Where Temple's bound loses for ¹A₁, ³E₁ and ¹E₁ in H₆⁴⁺ (pentagonal pyramid, R = 1.25 bohr)

Two electrons move in the continuum around fixed nuclei: H(1) is the apex of a pentagonal pyramid with every edge R, and H(2), H(3), H(4), H(5) and H(6) go round its base, where R = 1.25. In atomic units Ĥ = h₁ + h₂ + 1/r₁₂, with h = −∇²/2 − 1/r_H(1) − 1/r_H(2) − 1/r_H(3) − 1/r_H(4) − 1/r_H(5) − 1/r_H(6). Energies omit the nuclear repulsion, 10·1/1.25 + 5·1/2.023 ≈ 10.472. The point group is C5v, with H(1) at (0, 0, 0.55) and H(2) at (1.06, 0, −0.11) and the others placed by symmetry. In each of the sectors ¹A₁ (totally symmetric), ³E₁ (transforming like x) and ¹E₁, the levels are E₀ ≤ E₁ ≤ …, with each multiplet counted once. How is a trial function's residual spread over kinetic energy, and what does weighting it gain?

Bounds are rounded outwards (lower ones and ρ down, upper ones up), and gaps and percentages come from the printed numbers. Gaps, w and w·m are rounded up, and shares of ‖r‖² down.

Certified lower bounds on the levels of h include −4.568 (1a₁), −3.303 (1e₁), −2.797 (2a₁), −2.172 (3a₁), −1.767 (2e₁) and −1.580 (3e₁). Their sums bound the levels of Ĥ, as the repulsion is positive. Bazley's projection, 1/r₁₂ ≥ (Q r₁₂ Q)⁻¹ with Q spanned by the pairs of 40 orbitals, restores part of it:

sector | some low configurations without repulsion | Bazley's E₀ ≥ | Bazley's E₁ ≥
¹A₁ | (1a₁)² −9.136, 1a₁ 2a₁ −7.365, 1a₁ 3a₁ −6.740 | −8.274 | −6.609
³E₁ | 1a₁ 1e₁ −7.871, 1a₁ 2e₁ −6.335, 1a₁ 3e₁ −6.148 | −7.278 | −5.866
¹E₁ | 1a₁ 1e₁ −7.871, 1a₁ 2e₁ −6.335, 1a₁ 3e₁ −6.148 | −7.040 | −5.870

For a normalized ψ of K symmetrized correlated Gaussians, λ = ⟨Ĥ⟩ is an upper bound and r = (Ĥ − λ)ψ is the residual. If λ < ρ ≤ E₁, then (Ĥ − E₀)(Ĥ − ρ) ≥ 0, which gives Temple's E₀ ≥ λ − ‖r‖²/(ρ − λ). Even with half its kinetic energy, h is certified to stay above −5.4. So with T the electrons' kinetic energy and any s > 0, Ĥ + c ≥ (T + s)/2 for c = 10.8 + s/2. Dividing the product by Ĥ + c discounts the residual's short wavelengths, and gives the weighted bound E₀ ≥ λ − μ(ρ + c)/(ρ − λ) for a certified μ ≥ 2⟨r|(T + s)⁻¹|r⟩. Both norms are rounded up far enough to cover the rounding of λ.

Both norms come from m(t) = ⟨r|exp(−tT)|r⟩, in which kinetic energies above about 1/t are damped: ‖r‖² = m(0), and μ must be at least 2∫exp(−st)m(t)dt over t > 0. That integrand is convex, so trapezoids overestimate it, and any μ ≥ Σ w·m will do. The weight w is exp(−st) times the lengths of the intervals beside t, with 2/s for the unbounded one. Each sector's first table has m for several bases, and that sum for the largest, all rounded up. Its second compares some smaller bases' gaps with their error, estimated by the height δ of their λ above the best one.

¹A₁ has ρ = −6.609, s = 2 and c = 11.8:

t | m, K = 4 | m, K = 16 | m, K = 64 | w | w·m
0 | 1.23 | 0.354 | 0.0662 | 2.00×10⁻⁵ | 1.33×10⁻⁶
2×10⁻⁵ | not computed | not computed | 0.0135 | 0.000100 | 1.35×10⁻⁶
0.0001 | not computed | not computed | 0.00413 | 0.000480 | 1.99×10⁻⁶
0.0005 | not computed | 0.0802 | 0.00159 | 0.00190 | 3.03×10⁻⁶
0.002 | 0.605 | 0.0295 | 0.000595 | 0.00947 | 5.64×10⁻⁶
0.01 | 0.279 | 0.0106 | 0.000163 | 0.0471 | 7.68×10⁻⁶
0.05 | 0.0751 | 0.00249 | 3.20×10⁻⁵ | 0.172 | 5.51×10⁻⁶
0.2 | 0.0121 | 0.000391 | 4.53×10⁻⁶ | 0.637 | 2.89×10⁻⁶
1 | 0.000534 | 2.66×10⁻⁵ | 3.02×10⁻⁷ | 0.244 | 7.37×10⁻⁸

The sum is at most 2.95×10⁻⁵. With μ = 2.95×10⁻⁵ and λ = −8.2432861 the gap is 2.95×10⁻⁵·5.191/1.6342861 ≤ 0.0000938, against Temple's 0.0662/1.6342861 ≤ 0.0406. So E₀ ∈ [−8.2433799, −8.2432861].

K | λ | δ | ‖r‖² | μ | Temple gap/δ | weighted gap/δ
1 | −8.109 | 0.134 | 2.48 | 0.267 | 12 | 6.9
2 | −8.183 | 0.0603 | 1.86 | 0.130 | 20 | 7.1
4 | −8.225 | 0.0183 | 1.23 | 0.0423 | 42 | 7.4
8 | −8.2394 | 0.00389 | 0.570 | 0.00920 | 90 | 7.5
16 | −8.24261 | 0.000676 | 0.354 | 0.00180 | 321 | 8.5

³E₁ has ρ = −5.866, s = 2 and c = 11.8:

t | m, K = 4 | m, K = 16 | m, K = 64 | w | w·m
0 | 1.44 | 0.422 | 0.0948 | 0.000100 | 9.48×10⁻⁶
0.0001 | not computed | not computed | 0.0137 | 0.000500 | 6.85×10⁻⁶
0.0005 | not computed | 0.147 | 0.00469 | 0.00190 | 8.92×10⁻⁶
0.002 | 0.856 | 0.0667 | 0.00199 | 0.00947 | 1.89×10⁻⁵
0.01 | 0.440 | 0.0204 | 0.000598 | 0.0471 | 2.82×10⁻⁵
0.05 | 0.131 | 0.00481 | 0.000142 | 0.172 | 2.45×10⁻⁵
0.2 | 0.0231 | 0.000789 | 2.06×10⁻⁵ | 0.637 | 1.32×10⁻⁵
1 | 0.000608 | 4.27×10⁻⁵ | 1.13×10⁻⁶ | 0.244 | 2.76×10⁻⁷

The sum is at most 0.000111. With μ = 0.000111 and λ = −7.268773 the gap is 0.000111·5.934/1.402773 ≤ 0.000470, against Temple's 0.0948/1.402773 ≤ 0.0676. So E₀ ∈ [−7.269243, −7.268773].

K | λ | δ | ‖r‖² | μ | Temple gap/δ | weighted gap/δ
1 | −7.127 | 0.142 | 2.14 | 0.242 | 12 | 8.0
2 | −7.198 | 0.0708 | 1.71 | 0.132 | 18 | 8.3
4 | −7.234 | 0.0348 | 1.44 | 0.0693 | 30 | 8.6
8 | −7.2627 | 0.00607 | 0.714 | 0.0138 | 84 | 9.7
16 | −7.2673 | 0.00147 | 0.422 | 0.00345 | 205 | 9.9

¹E₁ has ρ = −5.87, s = 2 and c = 11.8:

t | m, K = 4 | m, K = 16 | m, K = 64 | w | w·m
0 | 1.36 | 0.468 | 0.107 | 0.000100 | 1.07×10⁻⁵
0.0001 | not computed | not computed | 0.0178 | 0.000500 | 8.90×10⁻⁶
0.0005 | not computed | 0.177 | 0.00582 | 0.00190 | 1.11×10⁻⁵
0.002 | 0.764 | 0.0790 | 0.00240 | 0.00947 | 2.28×10⁻⁵
0.01 | 0.385 | 0.0298 | 0.000810 | 0.0471 | 3.82×10⁻⁵
0.05 | 0.134 | 0.00829 | 0.000176 | 0.172 | 3.03×10⁻⁵
0.2 | 0.0281 | 0.00129 | 2.38×10⁻⁵ | 0.637 | 1.52×10⁻⁵
1 | 0.00118 | 5.51×10⁻⁵ | 1.39×10⁻⁶ | 0.244 | 3.40×10⁻⁷

The sum is at most 0.000138. With μ = 0.000138 and λ = −7.001416 the gap is 0.000138·5.93/1.131416 ≤ 0.000724, against Temple's 0.107/1.131416 ≤ 0.0946. So E₀ ∈ [−7.002140, −7.001416].

K | λ | δ | ‖r‖² | μ | Temple gap/δ | weighted gap/δ
1 | −6.854 | 0.147 | 2.21 | 0.254 | 15 | 10
2 | −6.914 | 0.0874 | 1.91 | 0.164 | 21 | 11
4 | −6.967 | 0.0344 | 1.36 | 0.0697 | 36 | 11
16 | −6.9992 | 0.00222 | 0.468 | 0.00499 | 187 | 12

At most 2.72 m(t) of ‖r‖² can lie at kinetic energies T < 1/t, so the rest lies higher. That share is shown for the largest basis, using a lower bound on its ‖r‖². The table also gives the factors by which the error and the two norms fall as K grows, and the enclosure's width relative to the ionization energy (the ion's ground energy, from a separate trial function, less this level's upper bound: −4.566 + 8.243 = 3.677 for ¹A₁, −4.566 + 7.268 = 2.702 for ³E₁, −4.566 + 7.001 = 2.435 for ¹E₁).

sector | share of ‖r‖² | K | δ falls by | μ by | ‖r‖² by | width | seconds for the largest basis
¹A₁ | 1 − 2.72·0.00413/0.0661 ≥ 83% at T > 10000 | 4 → 16 | 27 | 24 | 3.5 | 0.0026% | 50
³E₁ | 1 − 2.72·0.00469/0.0946 ≥ 86% at T > 2000 | 4 → 16 | 24 | 20 | 3.4 | 0.017% | 39
¹E₁ | 1 − 2.72·0.00582/0.106 ≥ 85% at T > 2000 | 2 → 16 | 39 | 33 | 4.1 | 0.030% | 49